From density inequalities to an energy bound: the curium atom

The curium atom has 96 electrons and a fixed nucleus, with H = Σᵢ(−½∇ᵢ² − 96/rᵢ) + W (continuum, nonrelativistic, atomic units), where W sums 1/rᵢⱼ over 4560 pairs. A state with density ρ has kinetic energy T ≥ K∫ρ^(5/3) with K = 2.235 (Lieb–Thirring, with Frank, Hundertmark, Jex and Nam's constant), and ⟨W⟩ ≥ D(ρ) − C∫ρ^(4/3) with C = 1.68 (Lieb–Oxford), where D is the Hartree energy. Use them to bound Cm's lowest energy E.

Bounds are rounded outwards (lower ones down, upper ones up). Gaps and percentages come from the printed numbers.

The Hartree–Fock determinant [Rn] 5f⁹ 7s ⁷H° gives E ≤ −28392. It has T = 28393 against K∫ρ^(5/3) = 21142, and a repulsion 463 below its Hartree energy against the allowance C∫ρ^(4/3) = 1016 (ρ spherically averaged). So Lieb–Thirring gives away 7251, or 26% of T, and Lieb–Oxford 553.

Without W, Lieb–Thirring gives E ≥ −1.471 × 96² × 96^(1/3) ≥ −62075, where the exact shells give −96²(2/2 + 8/8 + 18/18 + 32/32 + 36/50) ≥ −43500. To keep W, use D(ρ) ≥ ∫Vρ − D(σ), which drops D(ρ − σ) ≥ 0. Here σ is a sum of Gaussians of charges q and radii a, with the potential V = Σq erf(r/a)/r. Then E ≥ 96μ − D(σ) + ∫min[Kρ^(5/3) − Cρ^(4/3) − (96/r − V + μ)ρ], minimized over ρ at each point. With (q, a) = (2.7, 0.011), (15.6, 0.055), (38.5, 0.19), (36.4, 0.6) and μ = −1.6, E ≥ −43020. That beats the bare shells by 480.

Instead, apply Lieb–Thirring only to a share ε of T, just to tame the concave term, and keep the rest exact. As f(ρ) = εKρ^(5/3) − Cρ^(4/3) ≥ −C²ρ/(4εK), that costs about εT + 96C²/(4εK) = 28393ε + 30.3/ε, which suggests ε ≈ 0.033. The full bound is best at ε = 0.032, which leaves 96 electrons in h = −0.484∇² − 96/r + V − C²/(0.128K), a shift of about 9.87. Then (q, a) = (2.1, 0.012), (11.9, 0.058), (31.4, 0.19), (29.6, 0.5), (19, 1.3) gives D(σ) ≤ 11079.36 (the unrounded sum of self-energies near 147, 974, 2070, 699, 111 and cross terms near 476, 391, 140, 34.6, 2122, 790, 196, 1961, 512, 456) and, per electron, the lower bounds 1s² −4142.09, 2s² −727.53, 2p⁶ −704.52, 3s² −192.10, 3p⁶ −180.86, 3d¹⁰ −159.52, 4s² −56.52, 4p⁶ −51.26, 4d¹⁰ −41.37, 4f¹⁴ −27.84, 5s² −19.84, 5p⁶ −17.78, 5d¹⁰ −14.17, 6s² −11.25, 6p⁶ −10.71, 7s² −10.21, 5f⁸ −10.19, so E ≥ −18731.74 − 11079.36 ≥ −29812.

A better line under f is a tangent to its convex envelope g, taken at the local value of σ: f(ρ) ≥ g(σ) + g′(σ)(ρ − σ). For ε = 0.048, g = f above ρ = (C/(2εK))³ = 480, where the determinant has about 24 electrons. Now h = −0.476∇² − 96/r + V + g′(σ), with (q, a) = (0.19, 0.0048), (1.3, 0.011), (5.5, 0.038), (16.5, 0.1), (38.7, 0.28), (30.7, 0.94). The tables give its terms at a few radii (adding V's parts as rounded), and then its filled levels beside the unscreened ones.

r | σ | V | g′(σ)
0.01 | 101000 | 19 + 104 + 160 + 186 + 156 + 37 = 662 | 283
0.03 | 12800 | 6 + 43 + 135 + 181 + 155 + 37 = 557 | 45.4
0.1 | 1390 | 2 + 13 + 55 + 139 + 150 + 37 = 396 | −2.73
0.3 | 107 | 0.6 + 4.3 + 18.3 + 55.0 + 112.3 + 35.6 = 226.1 | −6.58
1 | 2.14 | 0.2 + 1.3 + 5.5 + 16.5 + 38.7 + 26.6 = 88.8 | −6.58
3 | under 0.001 | 0.06 + 0.43 + 1.83 + 5.50 + 12.90 + 10.23 = 30.95 | −6.58
10 | under 0.001 | 0.02 + 0.13 + 0.55 + 1.65 + 3.87 + 3.07 = 9.29 | −6.58

subshell | electrons | −96²/(1.904n²) | determinant's orbital energy | level ≥
1s | 2 | −4840 | −4059 | −3965.21
2s | 2 | −1210 | −717 | −702.55
2p | 6 | −1210 | −693 | −682.40
3s | 2 | −538 | −186 | −184.84
3p | 6 | −538 | −174 | −174.65
3d | 10 | −538 | −153 | −155.18
4s | 2 | −303 | −49.1 | −51.67
4p | 6 | −303 | −43.7 | −46.80
4d | 10 | −303 | −33.7 | −37.56
4f | 14 | −303 | −19.8 | −24.68
5s | 2 | −194 | −11.0 | −16.53
5p | 6 | −194 | −8.80 | −14.57
5d | 10 | −194 | −4.85 | −11.07
6s | 2 | −134 | −1.48 | −8.04
6p | 6 | −134 | −0.820 | −7.61
7s | 2 | −98.8 | −0.132 | −7.16
6d | 8 | −134 | empty | −7.13

With D(σ) ≤ 11227.49 (the unrounded sum of self-energies near 3.00, 61.3, 318, 1086, 2134, 400 and cross terms near 23.2, 30.8, 35.3, 29.6, 7.00, 204, 241, 203, 47.9, 957, 850, 203, 2423, 605, 1367) and ∫[σg′(σ) − g(σ)] ≤ 423.91, E ≥ −17868.84 − 11227.49 − 423.91 ≥ −29521. Other shares, with σ refitted, give:

ε | constant shift: E ≥ | tangent: E ≥ | gain
0.01 | −31253 | −31244 | 9
0.02 | −30026 | −29954 | 72
0.1 | −31348 | −29773 | 1575
0.2 | −35077 | −30551 | 4526

Evaluating each step in the determinant splits the gap (uncertified):

step | constant, ε = 0.032 | tangent, ε = 0.048
Lieb–Oxford | 553 | 553
Lieb–Thirring on εT | 232 | 348
replacing f by a line | 607 | 209
D(ρ − σ) | 8 | 6
the rest (orbital relaxation, mesh and rounding) | 20 | 13

The pointwise, constant and tangent bounds miss the determinant by 52%, 5.0% and 4.0% of its energy. In the last, Lieb–Oxford causes 49% of the gap. The bound −29521 closes 93% of the bare shells' gap. Onsager's smearing, which needs no share of T, gives the best bound, E ≥ −28844. The pointwise, constant and tangent bounds took 0.7, 2 and 11 seconds, but the constant one started from the σ of Onsager's bound, which took 9.